A Landau-level droplet of eight spin-polarized fermions at L = 54 with V₁ and V₃ repulsion: bounds from smaller clusters

Eight spin-polarized fermions in the plane are restricted to one Landau level, with orbitals of angular momentum 0, 1, 2, … and total angular momentum L = 54, which leaves 1,297 states. A pair of relative angular momentum m (odd) has the energy V_m = 1 at m = 1, 0.25 at m = 3 and 0 beyond. Bound the least interaction energy E.

Bounds are rounded outwards (lower ones down, upper ones up), the certificate's constant down, and the first term of each S(x) up. Gaps come from the printed numbers.

The energy is Σ V_m n_m, where n_m ≥ 0 is the mean number of pairs with that m, so conditions on the n_m bound it from below. The m of the 28 pairs sum to 8/2 times the part of L that isn't in the centre of mass, so Σ m n_m ≤ 8·54/2 = 216, a mean m ≤ 54/7. That allows n₅ = 28, so it gives only E ≥ 0.

The guiding-centre structure factor at wave number √x is a mean square. Averaged over directions, that says S(x) = 4 exp(x/2) + Σ n_m L_m(x) ≥ 0, with Laguerre's L_m. With the first term rounded up, that optimum has S(0.7) ≈ 5.68 + 28·(−0.573) ≈ −10.4. Imposing it at 19 points up to x = 5 gives 2.79, at n₁ ≈ 0.816, n₃ ≈ 7.91, n₅ ≈ 9.17, n₁₃ ≈ 2.96 and n₁₅ ≈ 7.14 (rounded afterwards). The rounded certificate is V_m ≥ 0.654 − 0.0442 m + 0.874 L_m(0.5) + 0.174 L_m(1.2) + 0.0255 L_m(1.5) for m = 1, 3, …, 53, so E ≥ 28·0.654 − 0.0442·216 − 0.874·5.14 − 0.174·7.29 − 0.0255·8.47 ≥ 2.78. The unrounded certificate, which isn't printed, proves the stronger 2.79.

Clusters give another bound. Let e_k(M) be the least energy of k particles with angular momentum M. Any k of the eight have the same energy per pair as the whole, and a mean internal M ≤ 54(k − 1)/7, so the lower convex hull of e_k over all M ≤ 54 bounds that energy. Only M near the mean are listed, but the hull also takes in the others, bounded by diagonalization or by the hull for k − 1.
k = 3, mean M ≤ 108/7: the bound on e₃(15) is already 0, so there is no gain.
k = 4, mean M ≤ 162/7: for M = 19 to 28, e₄ ≥ 0.5133, 0.4966, 0.4966, 0.2095, 0.2095, 0.2095, 0.2095, 0.0564, 0.0564, 0.0549. The hull rests on M = 22 and 26, so E ≥ (28/6)·[(5/7)·0.2095 + (2/7)·0.0564] ≥ 0.77.
k = 5, mean M ≤ 216/7: for M = 26 to 35, e₅ ≥ 1.3589, 1.2719, 1.2329, 1.1688, 0.7312, 0.7312, 0.6718, 0.6598, 0.5615, 0.4148. The hull rests on M = 30 and 35, so E ≥ (28/10)·[(29/35)·0.7312 + (6/35)·0.4148] ≥ 1.89.

From above, the best single configuration, in the orbitals 0, 1, 6, 7, 8, 9, 10, 13, has n₁, n₃, …, n₁₅ ≈ 4.50, 5.37, 4.62, 3.59, 2.13, 1.49, 1.63, 1.80 and, from all its unrounded n_m, E ≤ 5.84. Diagonalization gives 2.91, 6.61, 4.48, 2.88, 2.49, 2.35, 2.00, 1.53 and E ≤ 4.57.
bound | largest matrix | E ≥ | gap/4.57 | time
pairs | 1 | 0.00 | 100% | –
pairs and S(x) | 1 | 2.79 | 39% | 70 ms
k = 3 | 33 | 0.00 | 100% | 20 ms
k = 4 | 150 | 0.77 | 83% | 40 ms
k = 5 | 1014 | 1.89 | 59% | 1 s

For L = 51 to 56, the best of these methods, rerun at each L, put E in [3.32, 5.11], [3.14, 4.70], [2.97, 4.70], [2.79, 4.57], [2.61, 4.48], [2.44, 4.14].